Gap of a frustration-free condensate with 4 modes

N bosons with annihilators a, b, c, d have the Hamiltonian H/N, where H = B₁†B₁ + B₂†B₂ + B₃†B₃ + 2B₄†B₄ + B₅†B₅ and
B₁ = a² − c²
B₂ = ab − bc
B₃ = ac − bc
B₄ = ad − bd
B₅ = bd − cd
Bound the least nonzero level Δ as N → ∞.

All bounds are rounded outwards (lower ones down, upper ones up). The percentage width comes from the printed bounds.

H is a sum of positive terms hᵢⱼ, one for each pair of particles. On monomials in the creation operators it acts by differentiation, and is an integer matrix. It conserves n(d). Two particles: H = [[2,−2], [−2,2]] on a²,c²; H = [[1,0,−1], [0,1,−1], [−1,−1,2]] on ab,ac,bc; H = [[2,−2,0], [−2,3,−1], [0,−1,1]] on ad,bd,cd; and H = 0 on any other pair. So a pair term has norm at most 4.733.

Upper bounds. A condensate φ on which every B vanishes has zero energy. Move one boson to an eigenvector of the weighted sum of ∇B∇Bᵀ/|φ|². That state is an eigenstate of H/N up to an error of order 1/√N, so each nonzero eigenvalue x is at least Δ. A search for condensates with low x gave these examples. By amplitudes a:b:c:d,
0:1:0:0 has [[1,0,−1,0], [0,0,0,0], [−1,0,2,0], [0,0,0,3]], x(x − 3)(x² − 3x + 1) = 0, so Δ ≤ (3 − √5)/2 ≤ 0.38197.
0:0:0:1 has [[2,−2,0,0], [−2,3,−1,0], [0,−1,1,0], [0,0,0,0]], x²(x² − 6x + 6) = 0, so Δ ≤ 3 − √3 ≤ 1.268.
1:1:1:0 has [[6,−1,−5,0], [−1,1,0,0], [−5,0,5,0], [0,0,0,0]]/3, x²(3x² − 12x + 5) = 0, so Δ ≤ (6 − √21)/3 ≤ 0.4725.
6:6:6:1 has [[218,−38,−180,0], [−38,39,−1,0], [−180,−1,181,0], [0,0,0,0]]/109, x²(11881x² − 47742x + 21174) = 0, so Δ ≤ 0.5077.
1:1:1:1 has [[8,−3,−5,0], [−3,4,−1,0], [−5,−1,6,0], [0,0,0,0]]/4, x²(16x² − 72x + 69) = 0, so Δ ≤ (9 − 2√3)/4 ≤ 1.384.
1:1:1:2 has [[14,−9,−5,0], [−9,13,−4,0], [−5,−4,9,0], [0,0,0,0]]/7, x²(49x² − 252x + 303) = 0, so Δ ≤ (18 − √21)/7 ≤ 1.917.

Lower bounds. H² sums products of pair terms that coincide (≥ 0), share one particle (T) or are disjoint (R ≥ 0). If T + tR ≥ κH for n particles and some fixed t, averaging over the n-subsets of N particles gives T + tR(n − 3)/(N − 3) ≥ κH(N − 2)/(n − 2). For large N the left side is at most H², so Δ ≥ κ/(n − 2). For n = 3, κ is the least generalized eigenvalue away from the zero mode. On the classes of connected states on which H acts:
a³,a²b,a²c,ab²,abc,ac²,b²c,bc²,c³: H = [[6,0,0,0,0,−2,0,0,0], [0,4,0,0,−1,0,0,−2,0], [0,0,4,0,−1,0,0,0,−6], [0,0,0,2,0,0,−2,0,0], [0,−2,−2,0,4,0,−2,−2,0], [−6,0,0,0,0,4,0,−2,0], [0,0,0,−2,−1,0,4,0,0], [0,−2,0,0,−1,−2,0,6,0], [0,0,−2,0,0,0,0,0,6]], T = [[24,0,0,0,0,−12,0,4,0], [0,10,0,0,−3,4,2,−10,0], [0,0,18,0,−5,0,2,2,−36], [0,0,0,4,1,0,−6,0,0], [0,−6,−10,2,14,2,−10,−10,12], [−36,4,0,0,1,20,0,−14,0], [0,2,2,−6,−5,0,10,2,0], [12,−10,2,0,−5,−14,2,26,0], [0,0,−12,0,2,0,0,0,24]], 3κ⁸ − 56κ⁷ + 391κ⁶ − 1209κ⁵ + 1289κ⁴ + 913κ³ − 1819κ² − 464κ + 304 = 0, κ = −0.7292
a²d,abd,acd,b²d,bcd,c²d: H = [[6,−2,0,0,0,−2], [−4,6,−1,−4,−1,0], [0,−1,4,0,−3,0], [0,−2,0,6,−1,0], [0,−1,−3,−2,6,−2], [−2,0,0,0,−1,4]], T = [[24,−14,0,8,4,−12], [−28,30,−4,−26,−4,10], [0,−4,14,10,−16,2], [8,−13,5,18,−6,2], [8,−4,−16,−12,28,−12], [−12,5,1,2,−6,10]], 169κ⁵ − 2518κ⁴ + 12988κ³ − 27044κ² + 20024κ − 1328 = 0, κ = 0.07333
ad²,bd²,cd²: H = [[4,−4,0], [−4,6,−2], [0,−2,2]], T = [[16,−20,4], [−20,28,−8], [4,−8,4]], κ² − 6κ + 6 = 0, κ = 3 − √3
That proves nothing.
For n = 4, t = 1, κ is the least generalized eigenvalue away from the zero mode. On the classes of connected states on which H acts:
the 14 states connected to a⁴: κ = −0.4407
the 10 states connected to a³d: κ = 0.8000
a²d²,abd²,acd²,b²d²,bcd²,c²d²: H = [[10,−4,0,0,0,−2], [−8,11,−2,−8,−1,0], [0,−2,7,0,−5,0], [0,−4,0,12,−2,0], [0,−1,−5,−4,10,−4], [−2,0,0,0,−2,6]], T + R = [[96,−64,4,32,8,−24], [−128,144,−24,−140,4,20], [8,−24,56,36,−60,12], [32,−70,18,128,−32,8], [16,4,−60,−64,104,−48], [−24,10,6,8,−24,32]], 637κ⁵ − 24852κ⁴ + 354764κ³ − 2296640κ² + 6763872κ − 7293056 = 0, κ = 2.763
ad³,bd³,cd³: H = [[6,−6,0], [−6,9,−3], [0,−3,3]], T + R = [[48,−60,12], [−60,84,−24], [12,−24,12]], κ² − 12κ + 24 = 0, κ = 6 − 2√3
That proves nothing.

Lower bounds on Δ as n grows. Knabe's version uses only the n-particle gap ε and the pair term's norm, and the other columns are κ/(n − 2):
n | largest matrix | gap ε of H ≥ | Knabe (ε − 4.733)/(n − 2) | t = 0 | t = 1 | t = 100 | seconds
3 | 9 | 0.7501 | none | fails (≈ −0.73) | fails (≈ −0.73) | fails (≈ −0.73) | 0.02
4 | 14 | 1.026 | none | fails (≈ −0.40) | fails (≈ −0.22) | 0.0889 | 0.03
5 | 20 | 1.246 | none | fails (≈ −0.21) | fails (≈ −0.070) | 0.265 | 0.03
7 | 35 | 1.785 | none | fails (≈ −0.090) | 0.0658 | 0.352 | 0.06
10 | 65 | 2.84 | none | fails (≈ −0.016) | 0.176 | 0.3780 | 0.1
15 | 135 | 4.892 | 0.0122 | 0.0328 | 0.280 | 0.3804 | 0.4
25 | 350 | 8.788 | 0.176 | 0.0682 | 0.332 | 0.38113 | 3

So 0.38113 ≤ Δ ≤ 0.38197, a width of 0.22% of the upper bound. A worst state (uncertified) at n = 25, t = 100 has mean composition 3:96:1:≈0%, against 0:100:0:0% for the best condensate above.